Weighted clusters for the transverse-field Ising ferromagnet on the bilayer martini lattice, J = (−1, −1, −1, −1), h = 2

Spins 1/2 with Pauli matrices X, Y, Z sit on the infinite bilayer martini lattice. Its 2D cell has eight sites (A1 to A6, B1, B2), and B1(0,−1) is B1 shifted by (0,−1) cells. Each cell's 16 bonds form four symmetry classes:
class 1, J₁ = −1: A1–A2, A1–A4, A2–A4, A3–A5, A3–A6, A5–A6 (in a layer, making triangles)
class 2, J₂ = −1: A1–B1(0,−1), A2–B1(−1,0), A3–B2(−1,0), A4–B1, A5–B2, A6–B2(0,−1) (in a layer, making three-arm stars)
class 3, J₃ = −1: A1–A6, A2–A3, A4–A5 (rungs, making dimers)
class 4, J₄ = −1: B1–B2 (rungs, making dimers)
H = Σ J ZᵢZⱼ − h Σ Xᵢ counts each bond once, with h = 2. Bound the ground-state energy per site, e.

Bounds are rounded outwards (lower ones down, upper ones up). Gaps and percentages come from the printed numbers.

Let z₁, z₂, z₃, z₄ be the means of ⟨ZZ⟩ over each class and x(A), x(B) those of ⟨X⟩ over each letter's sites. Then e = −0.75 z₁ − 0.75 z₂ − 0.375 z₃ − 0.125 z₄ − 1.5 x(A) − 0.5 x(B). A site's X term anticommutes with its half of its bonds, of norm 2 at an A site and 2 at a B site. Their squares add, so e ≥ −(3/4)√(2² + 2²) − (1/4)√(2² + 2²) ≥ −2.8285.

Any state bounds e from above. These repeat a unit along the given cell vectors, perhaps with commuting or disjoint gates on top, so that interval arithmetic can evaluate them on the infinite lattice.
optimized unit | repeated by | e ≤
eight unentangled spins | (1,0) (0,1) | −2.5 + 10⁻⁶
eight spins with 16 commuting gates exp(−iθSᶻSᶻ), one a bond, in local axes | (1,0) (0,1) | −2.5106
one 16-site cluster | (1,0) (1,−2) | −2.5092
one 16-site cluster joined by three 4-site gates | (1,0) (1,−2) | −2.5116

For Anderson's cluster bound, spread one cell's total couplings, −6 for z₁, −6 for z₂, −3 for z₃, −1 for z₄, −12 for x(A) and −4 for x(B), over the matching terms in a cluster, to make an operator W. Averaged over its symmetry copies, ⟨W⟩ = 8e in the ground state, so e ≥ λ/8 for its lowest eigenvalue λ. The weights can be tuned, and other terms added with weights that cancel over equivalent places, since neither changes that average. These are five of 29 clusters tried with tuned weights, each the best trade-off of bound and simplicity in its size range, except III, picked as a weaker contrast:
I, a class-3 bond with five of its six neighbours: A1, A6, B1(0,−1), B2(0,−1), A2, A3, A4
II, a class-1 bond with its five neighbours and two further sites: A1, A2, A4, A3, A6, B1(−1,0), B1(0,−1), B2(−1,0), B2(0,−1)
III, B1 with its four neighbours and four further sites: B1, A1(0,1), B2, A4, A2(1,0), A5, A3(1,0), A2(0,1), A4(0,1)
IV, a square with its six neighbours: A1, A2, A3, A6, A4, A5, B1(−1,0), B1(0,−1), B2(−1,0), B2(0,−1)
V, a class-4 bond with five of its six neighbours and six further sites: B1, B2, A1(0,1), A4, A2(1,0), A5, A3(1,0), A2(0,1), A4(0,1), A3(0,1), A5(0,1), A6, A6(1,0)

The table has certified lower bounds on e, with the number of free weights in brackets. The gap is from a row's best bound to the best trial state's energy, relative to that energy's magnitude, 2.5116.
cluster | sites | bonds by class | equal weights | tuned weights | added pair terms | added three-site terms | gap | seconds
I | 7 | 4+2+2+1 | −2.5847 | −2.5379 (10) | −2.5322 (44) | −2.5309 (201) | 0.77% | 3
II | 9 | 4+4+2+2 | −2.5440 | −2.5269 (6) | −2.5222 (33) | not run | 0.42% | 0.8
III | 9 | 3+5+2+1 | −2.5805 | −2.5451 (7) | −2.5425 (28) | −2.5412 (119) | 1.2% | 7
IV | 10 | 6+4+3+2 | −2.5350 | −2.5227 (3) | −2.5201 (16) | −2.5190 (92) | 0.29% | 4
V | 13 | 6+5+4+1 | −2.5671 | −2.5233 (12) | not run | not run | 0.47% | 13
On IV, tuned weights close 53% of the gap from −2.5350, added pair terms 11% and added three-site terms 4.7%. The 7 sites of I beat the 9 of III by 0.0103.

Number the sites of IV from 1 to 10. Each row's terms share its weight evenly.
for | terms | equal weight | mean in a ground state of that W | tuned weight
z₁ | 1–2, 3–4 | −2 | 0.722 | −3.5
z₁ | 1–5, 2–5, 3–6, 4–6 | −4 | 0.650 | −2.5
z₂ | 1–8, 2–7, 3–9, 4–10 | −6 | 0.732 | −6
z₃ | 1–4, 2–3 | −2 | 0.720 | −3
z₃ | 5–6 | −1 | 0.589 | 0
z₄ | 7–9, 8–10 | −1 | 0.686 | −1
x(A) | 1, 2, 3, 4 | −8 | 0.523 | −10.9
x(A) | 5, 6 | −4 | 0.664 | −1.1
x(B) | 7, 8, 9, 10 | −4 | 0.572 | −4
Equal weights let x(A) be 0.523 on site 1 but 0.664 on the equivalent site 5. Tuning gives these two terms the weights −2.7 and −0.55, and both means become 0.554 in a mixture of the tuned W's lowest states. With these rounded weights, interval Cholesky factorization proves W ≥ −20.1823, so e ≥ −2.5228. The table's −2.5227 comes from a separate certificate, with the weights tuned to seven decimals.

That optimum still tells apart operators that the lattice makes equivalent. Added terms equalize the set below, the best of up to four tried, using one of the 13 further free weights.
added terms | mean beforehand | weight
Y₁Y₂, Y₃Y₄ | −0.079 | −0.9
Y₁Y₅, Y₂Y₅, Y₃Y₆, Y₄Y₆ | −0.059 | 0.9
The nine earlier weights are now −5.6, −0.4, −6, −3.1, 0.1, −1, −12, 0, −4. With this rounding, W ≥ −20.1708, so e ≥ −2.5214, a gain of 0.0014. The table's −2.5201 comes from a separate certificate, with all 16 free weights tuned to seven decimals.

The best lower bound is the table's entry for IV with added three-site terms, whose certificate isn't printed. So −2.5190 ≤ e ≤ −2.5116, which is 0.0116 to 0.0190 below the unentangled state's −2.5. Quantum Monte Carlo on 800 sites at temperature 1/10 gives an uncertified −2.5115 ± 0.0004, which is 0.0001 above the upper bound, but within its error of it.
uncertified mean | optimum of cluster IV | best trial state | difference × coefficient in e
z₁ | 0.7119 | 0.7321 | −0.0152
z₂ | 0.7150 | 0.7301 | −0.0113
z₃ | 0.7074 | 0.7302 | −0.0086
z₄ | 0.7008 | 0.7315 | −0.0038
x(A) | 0.5440 | 0.5251 | 0.0284
x(B) | 0.5599 | 0.5242 | 0.0179
The last column adds up to 0.0074, which is cluster IV's gap.

Retuning cluster IV, without added terms, at other values of h gives these bounds, beside some of its uncertified means:
h | e ≥ | x(A) | x(B)
0.5 | −2.0314 | 0.13 | 0.13
1 | −2.1260 | 0.25 | 0.26
1.5 | −2.2869 | 0.39 | 0.40
2.5 | −2.8498 | 0.74 | 0.77
3 | −3.2556 | 0.86 | 0.88
4 | −4.1696 | 0.94 | 0.96
Used as a trial state at another h, the original ground state has energy e + (−0.75 x(A) − 0.25 x(B))(h − 2), which can't be below that row's bound. Since e ≤ −2.5116, h = 2.5 gives 0.75 x(A) + 0.25 x(B) ≤ (−2.8498 + 2.5116)/(−0.5) ≤ 0.677 and h = 1.5 gives 0.75 x(A) + 0.25 x(B) ≥ (−2.2869 + 2.5116)/0.5 ≥ 0.449.